Delsarte–Yudin bounds for 100 axes on ℝP⁹ with the frame potential (1 − r²)⁶

N = 100 undirected axes in ℝ¹⁰ act as classical particles. Two at an angle θ have the distance r = sin θ. The energy E sums (1 − r²)⁶ over all 4950 pairs, and E₀ is its minimum.

Bounds are rounded outwards (lower ones down, upper ones up). Gaps come from the printed bounds.

With t = cos²θ, a pair has f(t) = t⁶. The zonal polynomials of ℝP⁹ are P₁ = (10t − 1)/9, P₂ = (56t² − 24t + 1)/33, P₃ = (1344t³ − 1120t² + 210t − 5)/429, P₄ = (8448t⁴ − 10752t³ + 4032t² − 448t + 7)/1287, … By the addition theorem, each structure factor S_k = 1 + (1/50) Σ_pairs P_k(t) is a sum of squares. For h = Σ c_k P_k,
E = 5000 c₀ − 50 h(1) + Σ_pairs (f − h) + 50 Σ_(k≥1) c_k S_k,
so E₀ ≥ 5000 c₀ − 50 h(1) if h ≤ f and c₁, c₂, … ≥ 0.

Where should h touch f? The uniform moments are ⟨t^j⟩ = 1/10, 1/40, 1/112, … If S₁ to S_m vanished, a particle's 99 partners would have Σ t^j = 100⟨t^j⟩ − 1 = 9, 3/2, −3/28, … up to j = m. Rule m, the Gauss or Radau quadrature for these sums, puts w partners at each root t of a polynomial. As f's derivatives are nonnegative, its Hermite interpolant there is an h ≤ f. Each has c_k ≥ 0, and proves E₀ ≥ 50 Σ w f. The last column is the rule's own 1 + Σ w P_(m+1)(t), which no real configuration can make negative. All entries are calculated from the unrounded t and w.
m | polynomial | t (w) | f(t) | lower bound | S_(m+1)
1 | 11t − 1 | 1/11 (99) | 5.645×10⁻⁷ | 0.002 | −1.2
2 | t(6t − 1) | 0 (45), 1/6 (54) | 0, 2.143×10⁻⁵ | 0.0578 | 1.1
At m = 3, 42t² + 15t − 2 has a root outside (0, 1). Rule 2 has S₄ = 1.3, S₅ = 0.68, S₆ = 1.2, S₇ = 0.92, S₈ = 1.0, and nothing negative up to k = 14, so by duality those degrees add nothing.

For an explicit h of degree 2, round the nodes to 0, 0.15, 0.15 (doubled where h is tangent). Calculated unrounded and shown to 7 decimals, f's divided differences are
order 0: 0, 0.0000114, 0.0000114
order 1: 0.0000759, 0.0004556
order 2: 0.0025313
h = 0.0000759t + 0.0025313t(t − 0.15)
= −0.0003038t + 0.0025313t²
= 0.0000329 + 0.000703 P₁ + 0.0014916 P₂.
Here f − h = t(t − 0.15)² f⁽³⁾(ξ)/6 ≥ 0, h(1) = 0.0022275 and E₀ ≥ 0.053.

The best of 672 numerical descents has, numerically, 100 inequivalent sites, with t from 0 to 0.245. Its verified energy gives 0.0578 ≤ E₀ ≤ 0.1150. Relative to the upper bound, the gap is 98% at degree 1 and 50% at 2.

Of the remaining gap of 0.0572, Σ (f − h) supplies 93.4% (all shares are uncertified, and from unrounded values). Here the trial's pairs are assigned to the relaxed optimum's nearest shell in t:
r | partners, relaxed | partners, trial | share of gap
0.913 | 54.0 | 44.98 | 61.3%
1.000 | 45.0 | 54.02 | 32.1%
The S_k supply 6.6%. Forbidding P_k at degree 2 adds the last column to the relative gap. A 0 means zero within the solvers' tolerance.
k | c_k | relaxed S_k | trial S_k | share of gap | loss
1 | 0.00103 | 0 | 0.0044 | 0.4% | 50%
2 | 0.00227 | 0 | 0.031 | 6.2% | 48%

No slack term can exceed the gap, so a ground state has every r ≥ 0.61 (by interval bounds on the last f − h; the trial's least is 0.869).